Moment hierarchy for the transverse-field Ising antiferromagnet on the J₁–J₂ body-centred cubic lattice, J = (1, 0.5), h = 3.5

Spins 1/2 with Pauli matrices X, Y, Z sit on the infinite J₁–J₂ body-centred cubic lattice. Its 3D cell has one site (A), and A(1,0,0) is A shifted by (1,0,0) cells. Each cell's seven bonds form two symmetry classes:
class 1, J₁ = 1: A–A(1,0,0), A–A(0,1,0), A–A(0,0,1), A–A(1,1,1) (first neighbours, making a connected net)
class 2, J₂ = 0.5: A–A(1,1,0), A–A(1,0,1), A–A(0,1,1) (second neighbours, making separate nets)
H = Σ J ZᵢZⱼ − h Σ Xᵢ counts each bond once, with h = 3.5. Bound the ground-state energy per site, e.

Bounds and proved ranges are rounded outwards (lower ends down, upper ends up). Gaps and percentages come from the printed numbers.

Let z₁, z₂ be the means of ⟨ZZ⟩ over each class and x that of ⟨X⟩ over the sites. Then e = 4z₁ + 1.5 z₂ − 3.5 x. Squares give a first bound. Products are symmetrized, so that anticommuting strings cancel, and a string outside H is bounded by ±1.
Call A site 0 and A(1,0,0), A(−1,0,0), A(0,1,0), A(0,−1,0), A(0,0,1), A(0,0,−1), A(1,1,1), A(−1,−1,−1), A(1,1,0), A(−1,−1,0), A(1,0,1), A(−1,0,−1), A(0,1,1), A(0,−1,−1) sites 1 to 14, with T₁ = Z₀Z₁+Z₀Z₂+Z₀Z₃+Z₀Z₄+Z₀Z₅+Z₀Z₆+Z₀Z₇+Z₀Z₈, T₂ = Z₀Z₉+Z₀Z₁₀+Z₀Z₁₁+Z₀Z₁₂+Z₀Z₁₃+Z₀Z₁₄ and T₃ = X₀. For V = −1.32 − 0.13 T₁ − 0.05 T₂ + T₃,
  0 ≤ V² = 1.7424 + 0.3432 T₁ + 0.132 T₂ − 2.64 T₃ + 0.0169 T₁² + 0.013 T₁T₂ − 0.26 T₁T₃ + 0.0025 T₂² − 0.1 T₂T₃ + T₃².
On average T₁ = 8z₁, T₂ = 6z₂, T₃ = x, T₁² ≤ 40 + 24z₂, T₁T₂ ≤ 24 + 24z₁, T₁T₃ = 0, T₂² ≤ 36, T₂T₃ = 0 and T₃² = 1, so 3.0576 z₁ + 1.1976 z₂ − 2.64 x ≥ −3.8204.
Multiplying by 1.308 gives e ≥ −4.99709 + R, with the remainder R = 0.00066 z₁ − 0.06647 z₂ − 0.04688 x (rounded away from zero). Since z₁ ≥ −1, z₂ ≤ 1 and x ≤ 1, R ≥ −0.11401. So e ≥ −5.1111.

Any state bounds e from above. These repeat a unit along the given cell vectors, perhaps with commuting or disjoint gates on top, so that interval arithmetic can evaluate them on the infinite lattice.
optimized unit | repeated by | e ≤
two unentangled spins | (1,1,0) (1,0,1) (0,1,1) | −3.725 + 10⁻⁶
two spins with 14 commuting gates exp(−iθSᶻSᶻ), one a bond, in local axes | (1,1,0) (1,0,1) (0,1,1) | −3.7896
one 16-site cluster | (2,2,0) (2,0,2) (0,2,2) | −3.7522
one 8-site cluster joined by two 4-site gates | (2,2,2) (1,0,−1) (0,2,0) | −3.7684

The matrix ⟨P†Q⟩ over any list of operators is positive semidefinite in every state. A ground state averaged over symmetries keeps its energy, so entries can be equated under translations and 48 point operations, and many vanish or coincide by spin symmetries and time reversal. Optimizing over the remaining entries, or moments, is a semidefinite program, whose dual certificate is verified in interval arithmetic. The list is centred on A, with 1 included, and reach is the sum of an operator's sites' distances from the centre, in bonds. For example, with A, A(1,0,0), A(1,1,0), A(−1,0,0) as sites 0 to 3, the matrix's real part includes
P \ Q | Z₀ | Z₁ | Z₂ | Z₃ | iY₀
Z₀ | 1 | z₁ | z₂ | z₁ | x
Z₁ | z₁ | 1 | z₁ | ⟨Z₁Z₃⟩ | 0
Z₂ | z₂ | z₁ | 1 | ⟨Z₂Z₃⟩ | 0
Z₃ | z₁ | ⟨Z₁Z₃⟩ | ⟨Z₂Z₃⟩ | 1 | 0
iY₀ | x | 0 | 0 | 0 | 1

rung | operators added (how many) | moments | e ≥ | relative gap to −3.7896 | uncertified z₁, z₂, x | seconds
1 | X, Y, Z to reach 1 (45); H's own bond strings to reach 1 (14) | 27 | −3.9246 | 3.6% | −0.38, 0.27, 0.80 | <0.1
2 | X, Y, Z to reach 2 (195); H's own bond strings to reach 2 (50) | 121 | −3.8486 | 1.6% | −0.42, 0.35, 0.77 | 0.4
3 | other Pauli strings on bonds to reach 1 (112) | 271 | −3.8209 | 0.83% | −0.39, 0.32, 0.79 | 1
4 | X, Y, Z to reach 3 (525); H's own bond strings to reach 3 (160) | 743 | −3.8135 | 0.63% | −0.39, 0.33, 0.79 | 12

Starting from rung 3's −3.8209, each group of operators is either dropped or extended by one shell, and the extensions' gains were used to choose rung 4:
operators | e ≥ if dropped | next reach (how many) | moments | e ≥ if extended
X, Y, Z | −3.9133 | 3 (525) | 567 | −3.8136
H's own bond strings | −3.8210 | 3 (160) | 437 | −3.8208
other Pauli strings on bonds | −3.8486 | 2 (400) | 636 | −3.8170
Dropping X, Y, Z costs most, 0.0924 or 295% of that rung's gap. Of the extensions that were run, that of X, Y, Z gains most, 0.0073 or 23% of that rung's gap.

Rung 4 raises the −5.1111 worked out above to −3.8135, with a separate certificate that isn't printed. So −3.8135 ≤ e ≤ −3.7896, which is 0.0646 to 0.0885 below the unentangled state's −3.725. Minimizing and maximizing a mean under rung 3 and e ≤ −3.7896 bounds it too.
symmetry-averaged mean | rung 4, uncertified | best trial state | proved range
z₁ | −0.390 | −0.408 | −0.565 to −0.181
z₂ | 0.330 | 0.365 | 0.072 to 0.533
x | 0.785 | 0.773 | 0.663 to 0.911
ZZ on A–A(1,−1,0) (2 steps) | 0.350 | not run | 0.119 to 0.548
ZZ on A–A(2,1,0) (2 steps) | −0.331 | not run | −0.535 to −0.079
ZZ on A–A(2,−1,0) (3 steps) | −0.335 | not run | −0.551 to −0.102
ZZ on A–A(2,1,−1) (3 steps) | 0.328 | not run | not run

At other values of h, rung 3 and a state with commuting gates, its repeating unit and angles chosen afresh for each row, give these bounds, beside the rung's uncertified means:
h | e ≥ | e ≤ | relative gap | z₁ | z₂ | x | ZZ on A–A(1,−1,0)
0.5 | −2.5251 | −2.5250 | 0.0040% | −0.99 | 0.99 | 0.10 | 0.99
1.5 | −2.7302 | −2.7272 | 0.11% | −0.90 | 0.90 | 0.31 | 0.90
2.5 | −3.1561 | −3.1421 | 0.45% | −0.71 | 0.69 | 0.54 | 0.70
4.5 | −4.7119 | −4.6885 | 0.50% | −0.11 | 0.02 | 0.95 | 0.05
5.5 | −5.6750 | −5.6622 | 0.23% | −0.08 | −0.01 | 0.97 | 0.03
7.5 | −7.6327 | −7.6270 | 0.075% | −0.06 | −0.01 | 0.98 | 0.01